A one-dimensional cluster A₂B with contact forces

The real line holds two bosons A of mass 1 and one particle B of mass 1. H = Σpᵢ²/2mᵢ + Σgᵢⱼδ(xᵢ − xⱼ) over three pairs (ħ = 1), where g(AA) = −4 and g(AB) = −3. Is A₂B stable, and where is the bottom E of its spectrum?

Decimal bounds, including those on the margin of stability, are rounded outwards (lower ones down, upper ones up). Percentages come from the printed bounds.

A pair of reduced mass μ has the cusp exp(−κ|x|), with κ = −μg: κ(AA) = 4 × 1/2 = 2 and κ(AB) = 3 × 1/2 = 3/2. So A₂ is bound at −½ × 2 × 4 = −4 and AB is bound at −½ × 3/2 × 3 = −9/4.

Hall–Post: the internal kinetic energy is the sum of the pairs' relative ones with weights (mᵢ + mⱼ)/3, and each weight divides that pair's energy. That gives E ≥ −4/(2/3) − 2 × (9/4)/(2/3) = −51/4 = −12.7500.

Barta: E is at least the least Hψ/ψ of any positive ψ. The product ψ of the three cusps cancels every δ, and decays in each gap at the rate a = Σκ of the pairs spanning it. With vᵢ = −∂ᵢ ln ψ/mᵢ, the two orderings up to reflection have
ordering | a | v | Hψ/ψ = −Σ½mv² | probability
AAB | 7/2, 3 | −7/2, 1/2, 3 | −49/8 − 1/8 − 9/2 = −43/4 | 7/10
ABA | 7/2, 7/2 | −7/2, 0, 7/2 | −49/8 − 49/8 = −49/4 | 3/10
The least value, in ABA, proves E ≥ −49/4 = −12.2500. The probabilities go as 1/Πa, halved for ABA with no separate mirror image, and averaging gives E ≤ −56/5 = −11.2000.

The v need not be a gradient. Squaring ∂ᵢ + mᵢvᵢ proves E ≥ −max Σ½mv² whenever the separation speeds of two neighbours, before and after their exchange, add up to at least −2g: 8 for AA and 6 for AB. The optimum rounds to this, with v reversed and negated in mirror images.
ordering | v | Σ½mv²
AAB | −3.55, 0.45, 3.1 | 11.2075
ABA | −3.35, 0, 3.35 | 11.2225
In AAB, for instance, AA has 2 × 4 = 8 and AB has 2.65 + 3.35 = 6 with ABA. Hence E ≥ −11.2225.

For an upper bound, let the rate in a gap depend freely on the two groups that it separates: a = 3.5 for A–AB and 3.1 for B–A₂.
ordering | probability | v | Σ½mv² | contacts Σga
AAB | 0.6931 | −3.5, 0.4, 3.1 | 11.01 | −14 − 9.3 = −23.3
ABA | 0.3069 | −3.5, 0, 3.5 | 12.25 | −10.5 − 10.5 = −21
The unrounded entries give E ≤ −11.2034, and sums of 3, 8 and 24 such functions, with identical particles told apart and then symmetrized, give −11.2056, −11.2071 and −11.2073 (0.57 s).

Against E ≤ −11.2073, relative gaps are 14% for Hall–Post, 9.3% for Barta and 0.045% for the unrounded v, whose bound is −11.2123 (6 ms). Uncertified, the optimum's multipliers (and the trial state) give probability 0.684 (0.690) to AAB and 0.316 (0.310) to ABA, while ⟨δ⟩ is 2.43 (2.42) for AA and 2.12 (2.12) for AB.

Thresholds are −4 for B + A₂ and −9/4 for A + AB. So A₂B is stable, by at least 7.2073 and at most 7.2123, against B + A₂.